A ground-state bootstrap for a spin-½ chain with XIZ, ZIX, YY and X terms

Each site n ∈ ℤ has a spin ½, with Pauli matrices Xₙ, Yₙ, Zₙ, and

H = Σₙ [−XₙZₙ₊₂ − ZₙXₙ₊₂ + YₙYₙ₊₁ + 0.5 Xₙ].

Without a trial state, bound ⟨Zₙ⟩ and the energy per site, e, in every translation-invariant ground state.

Bounds are rounded outwards (lower ones down, upper ones up). Widths and percentages come from the printed bounds.

A ground state is stationary and no local operator A can lower its energy, so ⟨[H, A]⟩ = 0 and ⟨A†[H, A]⟩ ≥ 0. Here

[H, Xₙ] = 2i(−Yₙ₋₁Zₙ − ZₙYₙ₊₁ − Xₙ₋₂Yₙ − YₙXₙ₊₂),
[H, Yₙ] = 2i(0.5Zₙ + Xₙ₋₂Xₙ − Zₙ₋₂Zₙ + XₙXₙ₊₂ − ZₙZₙ₊₂),
[H, Zₙ] = 2i(−0.5Yₙ + Yₙ₋₁Xₙ + XₙYₙ₊₁ + Zₙ₋₂Yₙ + YₙZₙ₊₂).

A semidefinite program over locally translation-invariant density matrices on four spins gives only ⟨Zₙ⟩ ≥ −1. Each line adds one equation, or the real part of one inequality, rescaled and with its strings translated to the origin. It was picked for its gain and brevity, from up to 12 violated ones tried at that step. Its value at the previous optimum and the program's new bound follow.
- A = Y₁: ⟨Z₁ + 4X₁X₃ − 4Z₁Z₃⟩ = 0 (was −5.00), and now ⟨Zₙ⟩ ≥ −0.650.
- A = Y₁ − iZ₁: ⟨X₁ − 4Z₁ + 2Y₁Y₂ − 3X₁Z₃ − 3Z₁X₃⟩ ≤ −1 (was 2.60), and still ⟨Zₙ⟩ ≥ −0.650.
- A = Y₁X₂: ⟨2Z₁ − Z₁X₂ − 2X₁X₂X₃ + 2X₁Y₂Y₃ + 2Y₁Z₂Y₃ + 2Z₁X₂Z₃ + 2Y₁Y₂X₄ − 2X₁X₃X₄ + 2Z₁Z₃X₄⟩ = 0 (was −1.23), and now ⟨Zₙ⟩ ≥ −0.645.
- A = X₁Z₂ − Y₁Y₂ + Z₁X₂: ⟨X₁ − Z₁ + 2X₁X₂ + 2Y₁Y₂ + 2Z₁Z₂ − 4X₁Z₃ + 2Y₁Y₃ − 4Z₁X₃ + 2X₁X₄ + 2Z₁Z₄⟩ ≤ 0 (was 0.88), and now ⟨Zₙ⟩ ≥ −0.638.

Starting afresh from ⟨Zₙ⟩ ≤ 1:
- A = Y₁: ⟨Z₁ + 4X₁X₃ − 4Z₁Z₃⟩ = 0 (was −3.00), and now ⟨Zₙ⟩ ≤ 0.776.
- A = 2X₁ + 2Z₁ + iZ₁Y₂: ⟨3X₁ − Z₁ + 18Y₁Y₂ + 12X₁X₃ − 11X₁Z₃ + 4Y₁Y₃ − 11Z₁X₃ + 4Z₁Z₃⟩ ≤ −4 (was 6.84), and now ⟨Zₙ⟩ ≤ 0.773.
- A = X₁Y₂: ⟨2Z₁ − X₁Z₂ − 2X₁X₂X₃ + 2Y₁Y₂X₃ + 2Y₁Z₂Y₃ + 2Z₁X₂Z₃ − 2X₁X₂X₄ + 2X₁Z₂Z₄ + 2X₁Y₃Y₄⟩ = 0 (was 0.83), and now ⟨Zₙ⟩ ≤ 0.761.
- A = X₁Z₂ − Y₁Y₂ + Z₁X₂: ⟨X₁ − Z₁ + 2X₁X₂ + 2Y₁Y₂ + 2Z₁Z₂ − 4X₁Z₃ + 2Y₁Y₃ − 4Z₁X₃ + 2X₁X₄ + 2Z₁Z₄⟩ ≤ 0 (was 1.27), and now ⟨Zₙ⟩ ≤ 0.742.

Starting afresh from e ≤ 2.285:
- A = Z₁ − 2iX₁Y₂: ⟨5X₁ + 20Y₁Y₂ − 26X₁Z₃ + 8Y₁Y₃ − 26Z₁X₃⟩ ≤ −8 (was 62.98), and now e ≤ 0.110.
- A = 2X₁X₂ + X₁Z₂ + 2Z₁Z₂: ⟨9X₁ − 4Z₁ + 36Y₁Y₂ + 16X₁X₃ − 36X₁Z₃ − 32Y₁Y₃ − 36Z₁X₃ + 16Z₁Z₃⟩ ≤ 0 (was 45.27), and now e ≤ 0.001.
- A = X₁ − Z₁: ⟨X₁ + Z₁ + 8Y₁Y₂ − 4X₁X₃ − 4X₁Z₃ − 4Z₁X₃ − 4Z₁Z₃⟩ ≤ 0 (was 8.00), and now e ≤ −0.009.

The state may be averaged over complex conjugation and over the Pauli strings that commute with H, which settles many equations. With the remaining ones that fit the window (for single strings A within it), and the inequalities of all A on k adjacent spins, the bounds are as follows. Widths are those of e, relative to the estimate |e| ≈ 1.71011 from the trial state below.

spins | k | equations | ⟨Zₙ⟩ | e | width / |e| | time
3 | 1 | 1 | −0.650 to 0.776 | −2.291 to 0.001 | 134% | 0.04 s
4 | 2 | 5 | −0.627 to 0.725 | −2.285 to −0.322 | 115% | 0.09 s
5 | 3 | 22 | −0.568 to 0.539 | −1.7800 to −0.847 | 55% | 2 s
6 | 3 | 94 | −0.532 to 0.468 | −1.759 to −0.914 | 49% | 23 s

A matrix-product state of bond dimension 32 has ⟨Zₙ⟩ = −0.4781 and proves e ≤ −1.71011. On five spins:

conditions | ⟨Zₙ⟩
equations only | −0.595 to 0.633
equations, k = 1 | −0.585 to 0.609
equations, k = 2 | −0.579 to 0.592
equations, k = 3 | −0.568 to 0.539
e ≤ −1.71011 only | −0.603 to −0.032
equations, k = 3, e ≤ −1.71011 | −0.529 to −0.149

The interval from commutators, of width 1.107, is 1.9 times wider than the one from the trial energy, of width 0.571. On five spins positivity alone gives e ≥ −1.7810, and commutators raise that to −1.7800, closing about 1% of its gap to −1.71011. Without a trial state, the best bounds are −0.532 ≤ ⟨Zₙ⟩ ≤ 0.468 and −1.759 ≤ e ≤ −0.914. They come from the first table's row for six spins. The programs' certificates are not printed.